The three lowest ²D levels of Ar¹⁵⁺, by Lehmann's method

Ar¹⁵⁺ has three electrons around a clamped point nucleus of charge Z = 18. In the continuum, H = Σᵢ(pᵢ²/2 − 18/rᵢ) + Σᵢ<ⱼ 1/rᵢⱼ hartree. The sector ²D has spin 1/2, L = 2 and even parity, with multiplets at E₁ ≤ E₂ ≤ …. Enclose E₁, E₂ and E₃.

Bounds and ranges are rounded outwards (lower ends down, upper ends up), with c and η rounded up. Gaps and the last table's ranges come from the printed numbers.

For a large nuclear charge Z, first-order perturbation theory gives:
order as Z → ∞ | configuration | energy | at Z = 18
1 | 1s²3d | −(19/18)Z² + 0.8468Z | −326.76
2 | 1s²4d | −(33/32)Z² + 0.7498Z | −320.63
3 | 1s²5d | −(51/50)Z² + 0.7049Z | −317.79
4 | 1s²6d | −(73/72)Z² + 0.6805Z | −316.25

Lehmann's method needs a proved count of the ²D levels below some ρ. Bazley's inequality 1/r₁₂ ≥ P(P r₁₂ P)⁻¹P gives solvable Hamiltonians below H, where P projects on pairs from a set of hydrogenic and compact Slater-type orbitals. All omitted orbitals of each l are lowered to the first of them (marked ≥) and feel no repulsion, so the lowest state that uses one is infinitely degenerate, and caps every bound.
orbitals | states | cap (core + omitted orbitals) | E₁ ≥ | E₂ ≥ | E₃ ≥ | E₄ ≥
no repulsion | – | – | −342 | −334.125 | −330.48 | −328.5
1s, 3d–6d | 128 | ¹S + ≥7d at −319.079 | −330.198 | −323.935 | −321.026 | −319.452
1s, 3d–6d + 2 compact | 170 | ¹S + ≥7d at −317.031 | −328.152 | −321.888 | −318.978 | −317.404
1s, 3d–7d + 5 compact | 608 | ¹S + ≥8d at −315.829 | −327.702 | −321.440 | −318.530 | −316.946
1s, 3d–7d + 25 compact | 9958 | ¹S + ≥8d at −315.584 | −327.336 | −321.115 | −318.239 | −316.678
1s, 3d–10d + 25 compact | 14594 | ¹S + ≥11d at −314.391 | −327.330 | −321.102 | −318.220 | −316.652

From above, 500 Gaussians exp(−Σ aᵢⱼ rᵢ·rⱼ) times (uₓ + iu_y)(vₓ + iv_y), with u and v linear in the rᵢ, projected on ²D, give E₁ ≤ −327.13522, E₂ ≤ −320.91025 and E₃ ≤ −318.0288. E₁ and E₂ are at least 6.0 apart; E₂ and E₃ are at least 2.6 apart; E₃ and E₄ are at least 1.3 apart. So exactly three levels lie below ρ = −316.652.

If (H − x)(H − ρ)/(H + c) is negative on a j-dimensional trial space, with H + c > 0, at least j levels lie between x and ρ. For normalized Ritz vectors ψᵢ with values Uᵢ, the inverse is needed only on Rᵢ = (H − Uᵢ)ψᵢ, and only from above (Goerisch). Split H into kinetic and potential energy, T + V. In this sector H ≥ −327.33, so a dilation gives 0.85T + V ≥ −327.33/0.85. Hence H + c ≥ 0.15(T + 40) for c = 391.1 ≥ 0.15 × 40 + 327.33/0.85. Heat kernels then give a matrix η ≥ ⟨Rᵢ,(T + 40)⁻¹Rⱼ⟩. As (ρ + c)/0.15 ≤ 497, level i loses about 497ηᵢᵢ/(ρ − Uᵢ) while that is well below the spacings. Otherwise a higher vector's loss can drag down the levels beneath it. The proved bounds solve the whole 3×3 problem, in ball arithmetic.
20 Gaussians (3.0 s):
  U₁ = −326.687, ‖R₁‖² = 18400, η₁₁ = 0.416, proved E₁ ≥ −370.8
  U₂ = −320.519, ‖R₂‖² = 18300, η₂₂ = 0.409, proved E₂ ≥ −350.7
  U₃ = −317.676, ‖R₃‖² = 18200, η₃₃ = 0.394, proved E₃ ≥ −341.9
60 Gaussians (8.7 s):
  U₁ = −327.120, ‖R₁‖² = 5510, η₁₁ = 0.0157, proved E₁ ≥ −327.947
  U₂ = −320.892, ‖R₂‖² = 5440, η₂₂ = 0.0165, proved E₂ ≥ −324.28
  U₃ = −318.006, ‖R₃‖² = 5670, η₃₃ = 0.0184, proved E₃ ≥ −322.57
200 Gaussians (38 s):
  U₁ = −327.13506, ‖R₁‖² = 948, loss ≈ 497 × 2.07×10⁻⁴/10.5 = 0.0098, proved E₁ ≥ −327.14487
  U₂ = −320.9100, ‖R₂‖² = 990, loss ≈ 497 × 2.34×10⁻⁴/4.26 = 0.027, proved E₂ ≥ −320.9375
  U₃ = −318.028, ‖R₃‖² = 973, loss ≈ 497 × 2.94×10⁻⁴/1.38 = 0.11, proved E₃ ≥ −318.135
500 Gaussians (190 s):
  U₁ = −327.13522, ‖R₁‖² = 170, loss ≈ 497 × 3.09×10⁻⁵/10.5 = 0.0015, proved E₁ ≥ −327.13669
  U₂ = −320.91025, ‖R₂‖² = 158, loss ≈ 497 × 3.54×10⁻⁵/4.26 = 0.0041, proved E₂ ≥ −320.91439
  U₃ = −318.0288, ‖R₃‖² = 243, loss ≈ 497 × 4.93×10⁻⁵/1.38 = 0.018, proved E₃ ≥ −318.0467

Lower bounds with 500 Gaussians, and gaps relative to binding energies of about 14.2, 8.00 and 5.12:
method | E₁ | E₂ | E₃
comparison Hamiltonian | −327.330 (1.4%) | −321.102 (2.4%) | −318.220 (3.7%)
Lehmann without the weight 1/(H + c) | −497 (1200%) | −358.8 (474%) | −341.4 (456%)
one vector, ρ = the next comparison level | −327.13760 (0.017%) | −320.91666 (0.080%) | −318.0467 (0.35%)
one vector, ρ = the bound just proved for the level above | −327.13754 (0.016%) | −320.91628 (0.075%) | −318.0467 (0.35%)
all three vectors together | −327.13669 (0.010%) | −320.91439 (0.052%) | −318.0467 (0.35%)
For E₁, moving ρ from −321.102 to −316.652 by including the higher vectors narrows the gap by a factor of 1.6.

The ²D continuum starts at the lowest ¹S level of Ar¹⁶⁺, which a separate calculation puts in [−312.9073, −312.9071]. The best enclosures follow, with each binding energy also written as 128/ν². The last two columns are the trial states', and uncertified.
i | Eᵢ | Eᵢ − E₁ | binding | ν | ⟨Σrᵢ⟩ | repulsion
1 | [−327.13669, −327.13522] | 0 | [14.2279, 14.2296] | [2.99922, 2.99941] | 0.826 | 14.49
2 | [−320.91439, −320.91025] | [6.2208, 6.2265] | [8.0029, 8.0073] | [3.9981, 3.9993] | 1.48 | 12.93
3 | [−318.0467, −318.0288] | [9.088, 9.108] | [5.121, 5.140] | [4.9902, 4.9996] | 2.33 | 12.21